Moment bounds for a dimer of edge-sharing t₂g ions with six electrons

The cluster has six orbitals and six electrons, with model parameters in eV:
- ion A: orbitals xz, yz and xy at ε = 0, with xz and yz raised by 0.5; U = 1.5, J = 0.3
- ion B: orbitals xz, yz and xy at ε = −0.5, with xz and yz raised by 0.5; U = 1.5, J = 0.3
Each atom has Σ εᵢnᵢ + U Σ nᵢ↑nᵢ↓, plus Kanamori's (U − 5J/2)nᵢnⱼ − 2J Sᵢ·Sⱼ + J(c†ᵢ↑c†ᵢ↓cⱼ↓cⱼ↑ + h.c.) for each pair of its orbitals. The hopping −t Σσ (c†ᵢσ cⱼσ + h.c.) has t = 0.6 for A(xy)–B(xy); t = −0.2 for A(xz)–B(yz) and A(yz)–B(xz).

E(S) is this finite model's lowest energy with total spin S, measured from 4.1 eV, the rounded minimum without hopping. Do high-degree operators on single atoms or bilinears between atoms give the better lower bound?

Bounds are rounded outwards (lower ones down, upper ones up, after a tiny safety margin that can shift even round values). Gaps and percentages come from the printed numbers, and those marked ≤ are rounded up.

Writing n(s) for n electrons with spin s, the interacting atoms have these lowest energies at and near their fillings:
- A: 2(0) at 1.374; 2(1) at 1.1; 3(1/2) at 3.417; 3(3/2) at 2.8; 4(0) at 6.7; 4(1) at 6.1
- B: 2(0) at 0.374; 2(1) at 0.1; 3(1/2) at 1.917; 3(3/2) at 1.3; 4(0) at 4.7; 4(1) at 4.1

Without hopping, a lowest state has 3(3/2) on A and 3(3/2) on B, at 2.8 + 1.3. With it, numerical eigenvectors give E(0) ≤ −0.5603, E(1) ≤ −0.4852, E(2) ≤ −0.3351 and E(3) ≤ 0.0001. For certified lower bounds we minimize ⟨H⟩ over symmetric moments that make ⟨X†Y⟩ positive semidefinite for X and Y in one list for the whole cluster, in a state annihilated by Σnᵢ − 6, by the total Sᶻ − S and S⁺, and by operators that lead to an impossible sector. The list always has 1, c, c† and the bilinears within each atom.

One route adds the bilinears between atoms, which gives the D, Q and G conditions. The other makes each interacting atom's density matrix positive, and adds the spin-½ parts of its cubic operators c†cc and quintic ones c†c†ccc, with adjoints, in which just one orbital, a hopping one, appears an odd number of times. For example, with A's orbitals numbered in order, the commutator of c₁↑ with that atom's energy is 0.5c₁↑ + 1.5n₁↓c₁↑ + 0.6n₂↑c₁↑ + 0.9n₂↓c₁↑ − 0.3S⁻₂c₁↓ + 0.3c†₁↓c₂↓c₂↑ + 0.6n₃↑c₁↑ + 0.9n₃↓c₁↑ − 0.3S⁻₃c₁↓ + 0.3c†₁↓c₃↓c₃↑. Spin dressing adds Sᶻc↑ + S⁻c↓, with an ion's spin and another atom's hopping electron.

constraints | moments for each S | seconds | E(0) ≥ | E(1) ≥ | E(2) ≥ | gap/|E(0)|
atomic density matrices | 87, 176, 176 | 0.3 | −2.001 | −1.549 | −0.843 | 257%
those + cubic | 183, 368, 368 | 1.2 | −0.6020 | −0.5429 | −0.3620 | 7.4%
those + cubic + quintic | 1183, 2368, 2368 | 34 | −0.5664 | −0.5181 | −0.3471 | 1.1%
DQG | 71, 156, 156 | 0.4 | −0.6110 | −0.5155 | −0.3352 | 9.0%
DQG + atomic density matrices | 109, 232, 232 | 0.6 | −0.6110 | −0.5155 | −0.3352 | 9.0%
both routes | 1183, 2380, 2380 | 29 | −0.5631 | −0.5031 | −0.3352 | 0.50%
both + spin dressing | 1271, 2592, 2592 | 36 | −0.5624 | −0.4945 | −0.3352 | 0.37%

For the singlet, which hopping takes down to −0.560 eV, DQG leaves 8.3 times the gap that the atomic route does. The trial states put the triplet 75.1 meV above the singlet, and the table proves at least 65.8 meV. These are some uncertified optimal moments for S = 0, each rounded on its own, where a hop is Σσ (c†c + h.c.).

mean of | first row | with cubic | DQG | last row | trial state, symmetrized
electrons in A(xz) | 1.000 | 0.974 | 0.983 | 0.986 | 0.986
electrons in A(xy) | 1.000 | 0.957 | 0.934 | 0.941 | 0.940
electrons in B(xz) | 1.000 | 1.009 | 1.016 | 1.013 | 1.013
electrons in B(xy) | 1.000 | 1.079 | 1.066 | 1.062 | 1.061
spin squared on A | 3.750 | 3.174 | 3.228 | 3.256 | 3.255
spin squared on B | 3.750 | 3.174 | 3.228 | 3.256 | 3.255
hop A(xz)–B(yz) | −2.000 | −0.787 | −0.683 | −0.649 | −0.641
hop A(xy)–B(xy) | 2.000 | 1.325 | 1.363 | 1.334 | 1.335
spin product of A and B | −3.750 | −3.174 | −3.228 | −3.256 | −3.255

Scaling every hopping changes the comparison as follows.

S | factor | E(S) ≤ | with cubic | gap | DQG | gap
0 | 0.25 | −0.0369 | −0.0410 | 11% | −0.0437 | 18%
0 | 0.5 | −0.1461 | −0.1608 | 10% | −0.1688 | 16%
0 | 2 | −1.9312 | −1.9925 | 3.2% | −1.9832 | 2.7%
0 | 4 | −5.4921 | −5.5130 | 0.38% | −5.5214 | 0.53%
1 | 0.25 | −0.0308 | −0.0353 | 15% | −0.0342 | 11%
1 | 0.5 | −0.1238 | −0.1413 | 14% | −0.1358 | 9.7%
1 | 2 | −1.6586 | −1.774 | 7.0% | −1.6906 | 1.9%
1 | 4 | −4.5631 | −4.723 | 3.5% | −4.5877 | 0.54%
2 | 0.25 | −0.018727 | −0.0200 | 6.8% | −0.018728 | ≤0.01%
2 | 0.5 | −0.077368 | −0.0840 | 8.6% | −0.077370 | ≤0.01%
2 | 2 | −1.27517 | −1.3026 | 2.2% | −1.27518 | ≤0.01%
2 | 4 | −3.55747 | −3.5716 | 0.40% | −3.55748 | ≤0.01%